Four strictly correlated electrons in a dot of 13 squares

In the continuous plane, the density ρ is constant on unit squares, listed with their lowest corners: A (0,0) 0.4, B (0,1) 0.2, C (1,1) 0.1, D (1,2) 0.2, E (1,3) 0.3, F (2,3) 0.5, G (3,3) 0.3, H (0,4) 0.2, J (1,4) 0.4, K (2,4) 0.4, L (0,5) 0.3, M (1,5) 0.4, P (2,5) 0.3. Pairs at distance d repel with w = 1/d. V is the least mean repulsion of any plan, a joint distribution of the 4 positions with density ρ.

Bounds on V are rounded outwards (lower ones down, upper ones up). Gaps come from the printed numbers.

With ∫rρ = (6.7, 15) and ∫r²ρ ≈ 81.27, the mean d² of a pair is at most (2/3)(81.27 − 269.89/4) ≈ 9.20, which would need a fixed centre of mass. As w is falling and convex in d², V ≥ 1.978.

A plan on cell centres becomes a continuous one, with the same distances, when all particles slide together across their cells. This one gives V ≤ 2.690:
probability | cells | d² | repulsion, rounded
0.2 | AEKM | 10, 20, 26, 2, 4, 2 | 0.316 + 0.224 + 0.196 + 0.707 + 0.500 + 0.707 = 2.650
0.1 | AFHM | 13, 16, 26, 5, 5, 2 | 0.277 + 0.250 + 0.196 + 0.447 + 0.447 + 0.707 = 2.324
0.1 | AFJP | 13, 17, 29, 2, 4, 2 | 0.277 + 0.243 + 0.186 + 0.707 + 0.500 + 0.707 = 2.620
0.2 | BFJP | 8, 10, 20, 2, 4, 2 | 0.354 + 0.316 + 0.224 + 0.707 + 0.500 + 0.707 = 2.808
0.1 | CFHM | 5, 10, 16, 5, 5, 2 | 0.447 + 0.316 + 0.250 + 0.447 + 0.447 + 0.707 = 2.614
0.1 | DGJL | 5, 4, 10, 5, 13, 2 | 0.447 + 0.500 + 0.316 + 0.447 + 0.277 + 0.707 = 2.694
0.1 | DGKL | 5, 5, 10, 2, 13, 5 | 0.447 + 0.447 + 0.316 + 0.707 + 0.277 + 0.447 = 2.641
0.1 | EGKL | 4, 2, 5, 2, 13, 5 | 0.500 + 0.707 + 0.447 + 0.707 + 0.277 + 0.447 = 3.085

For a lower bound, take any plan and round each coordinate up or down at random, independently and without bias, to a mesh of spacing h. That adds a variance of h²/6 on average, so if w″ ≤ κ the repulsion rises by at most κh²/6 for each pair and axis, or 2κh² in all. Lowering 1/d to (3c² − d²)/(2c³) for d < c makes κ = 2/c³. Whatever the plan, each cell's weight goes equally to its corners, giving node occupations m. So for any potential u on the nodes, the rounded plan costs at least the mesh bound, Σmu + min(repulsion − Σu), minimized over all their configurations. For h = 1 and c = 2.4, with an optimal u rounded:
y = 0, x = 0, 1: m = 0.1, 0.1; u = 0, 0.044
y = 1, x = 0, 1, 2: m = 0.15, 0.175, 0.025; u = 0.13, 0.217, 0.234
y = 2, x = 0, 1, 2: m = 0.05, 0.125, 0.075; u = 0.297, 0.471, 0.521
y = 3, x = 1, 2, 3, 4: m = 0.125, 0.25, 0.2, 0.075; u = 0.717, 0.795, 0.639, 0.354
y = 4, x = 0, 1, 2, 3, 4: m = 0.05, 0.225, 0.4, 0.3, 0.075; u = 0.548, 0.85, 0.915, 0.757, 0.434
y = 5, x = 0, 1, 2, 3: m = 0.125, 0.325, 0.375, 0.175; u = 0.502, 0.755, 0.827, 0.677
y = 6, x = 0, 1, 2, 3: m = 0.075, 0.175, 0.175, 0.075; u = 0.33, 0.513, 0.574, 0.412
Rounded down, Σmu is 2.4501 and the minimum is −0.2233, with particles at (2, 3), (2, 3), (0, 5) and (3, 6).

Finer meshes, with upper bounds from sliding plans across cells of side h (the best of which stands for V in gap/V), give
h | nodes | c | mesh bound | 2κh², rounded up | V ≥ | V ≤ | gap/V | time
1 | 25 | 2.4 | 2.226 | 0.290 | 1.936 | 2.690 | 30% | 0.06 s
1/2 | 75 | 2 | 2.389 | 0.125 | 2.264 | 2.536 | 11% | 1 s
1/3 | 151 | 1.8 | 2.443 | 0.077 | 2.366 | 2.516 | 6.0% | 16 s

Averages over the finest plan (uncertified):
one electron in | the others' centre | nearest neighbour
A, around (0.5, 0.5) | (1.9, 4.4) | 3.4
B, around (0.5, 1.5) | (2.1, 4.5) | 2.9
C, around (1.5, 1.5) | (1.7, 4.6) | 2.5
D, around (1.5, 2.5) | (1.9, 4.7) | 2.0
E, around (1.5, 3.5) | (1.7, 3.7) | 1.6
F, around (2.5, 3.5) | (1.3, 3.7) | 1.7
G, around (3.5, 3.5) | (1.3, 4.2) | 1.9
H, around (0.5, 4.5) | (2.0, 3.5) | 1.8
J, around (1.5, 4.5) | (1.8, 3.6) | 1.6
K, around (2.5, 4.5) | (1.4, 3.5) | 1.6
L, around (0.5, 5.5) | (2.1, 3.5) | 1.9
M, around (1.5, 5.5) | (1.7, 3.0) | 1.7
P, around (2.5, 5.5) | (1.4, 3.2) | 1.7